Rotational levels of ³¹P³²S⁺ up to J = 80

For the ¹Σ⁺ state of ³¹P³²S⁺, let ρ = r/(1.841 Å) > 0 be the scaled bond length and z = 1 − 1/ρ. At rotational quantum number J, in cm⁻¹,

H_J = 0.3161(−d²/dρ² + J(J + 1)/ρ²) + V, V = 558000z² − 650000z³ − 1100000z⁴ + 310000z⁵ + 40000000z⁶.

The constant B = 0.3161 belongs to the reduced mass 15.733 u. V was fitted to CCSD(T)/def2-TZVPP energies from 1.65 to 2.09 Å (rms error 3 cm⁻¹ about its unrounded minimum) and made to keep a single well outside that range; the rounded numbers define H_J.

Bound the lowest eigenvalue E(J) for J ≤ 80, and the rotational constant B₀ = 0.3161⟨1/ρ²⟩ of the J = 0 state. All claims are about this model, not about experiment.

Bounds, including the coefficients of linear ones, the range of B₀'s percentage change and any figure marked "at least", are rounded outwards (lower ones down, upper ones up). Gaps and percentages come from the printed numbers.

By Sturm's theorem V ≥ 450200(z − 0.00027)² − 0.17 for all z < 1. The right side is Kratzer's potential, 450200/ρ² − 900156.9/ρ + 449956.8. Its 1/ρ² term joins the centrifugal one, leaving a Coulomb problem at any J. With g = 450200/0.3161 = 1424232.84 and n = ½ + √(g + (J + ½)²),

E(J) ≥ 450200·0.99973²·(1 − g/n²) − 0.17.

At J = 0, n = 1193.912371 and E ≥ 376.7; at J = 80, n = 1196.624194 and E ≥ 2412.0. The curve 448000z², also under V and with its own g = 1417273.01, gives a lower bound β on the next level when n is raised by 1.

Trial functions ρ^p exp(−bρ) have rational moments. For J = 0 take p = 1325.9 and b = 1324, so that (2651.8 − k)⟨zᵏ⁺¹⟩ = (3.8 − 2k)⟨zᵏ⟩ + k⟨zᵏ⁻¹⟩ and ⟨z⟩ = 0.00143, ⟨z²⟩ = 0.000378218, ⟨z³⟩ = 1.05×10⁻⁶, ⟨z⁴⟩ = 4.27×10⁻⁷, ⟨z⁵⟩ = 9.13×10⁻¹⁰ and ⟨z⁶⟩ = 8.05×10⁻¹⁰. The kinetic energy is 0.3161·1324²/2650.8 = 209.037 and ⟨V⟩ = 211.045 − 0.684 − 0.470 + 0.0003 + 0.032. The sum ε, rounded up below, is an upper bound, and with the variance σ² Temple's lower bound is ε − σ²/(β − ε).

J | Kratzer's bound | p | b | ε | σ² | β | Temple's bound
0 | 376.7 | 1325.9 | 1324 | 418.97 | 135 | 1126.8 | 418.76
20 | 509.1 | 1325.2 | 1323 | 551.37 | 135 | 1259.1 | 551.17
40 | 893.5 | 1323.1 | 1320 | 935.62 | 137 | 1642.7 | 935.41
60 | 1528.5 | 1321.6 | 1317 | 1570.65 | 138 | 2276.4 | 1570.44
80 | 2412.0 | 1318.75 | 1312 | 2454.72 | 140 | 3158.2 | 2454.51

At J = 80 the gap between the bounds, relative to the rotational energy 2036, is 2.1% with Kratzer's curve (200 ms) and 0.010% with Temple's (70 ms, given β). Mixing in the powers ρ^(p−2) to ρ^(p+2) gives [2454.659682, 2454.659737], or 2.7×10⁻⁶% (4 ms, given β, p and b), and with ρ^(p−4) to ρ^(p+4) the gap is 4.9×10⁻⁸% (8 ms). Those nine functions give 418.906072 ≤ E(0) ≤ 418.906073, 551.311034 ≤ E(20) ≤ 551.311035, 935.556100 ≤ E(40) ≤ 935.556101, 1570.587673 ≤ E(60) ≤ 1570.587674 and 2454.659728 ≤ E(80) ≤ 2454.659729.

H_J is linear in λ = J(J + 1), so E is a minimum of linear functions and concave in λ. It lies above the chord from λ = 0 to 6480, and below the line given by the J = 0 trial function, whose ⟨1/ρ²⟩ is 2648²/(2651.8·2650.8). For all 81 values of J at once,

418.906 + 0.314159λ ≤ E(J) ≤ 418.97 + 0.315314λ.

At J = 40 (λ = 1640) this reads 934.12676 ≤ E ≤ 936.08496. The chord loses 1.4 there, against 42 for Kratzer's curve.

B₀ is the slope at λ = 0, so it lies between the slopes of the chords on either side. The operator is just as well defined for the unphysical λ = ±¼. Thirteen functions give E ≥ 418.827241019 at λ = −¼, E ≤ 418.906072389 at 0 and E ≥ 418.984903734 at ¼, so 0.31532538 ≤ B₀ ≤ 0.31532548. Zero-point motion thus changes the rotational constant of ³¹P³²S⁺ by −0.2451% to −0.2450%. Dunham's first-order estimate, with ω = 2√(0.3161·558000) and a₁ = −650000/558000 − 2, is B + 3B²(1 + a₁)/ω = 0.31532742, too high by at least 1.9×10⁻⁶.

Concavity also makes the rigid rotor E(0) + B₀λ an upper bound. Its certified excess, beside the usual centrifugal estimate (0.3161²/558000)λ², is:

J | excess | estimate
20 | [0.031696, 0.031741] | 0.031587
40 | [0.48359, 0.48377] | 0.48162
60 | [2.40928, 2.40966] | 2.3987
80 | [7.55480, 7.55546] | 7.5191

At J = 80 the estimate is too low by at least 0.035.

Gaps and ratios use the printed bounds unless stated. Intermediate decimals and uncertified values are each rounded from full precision.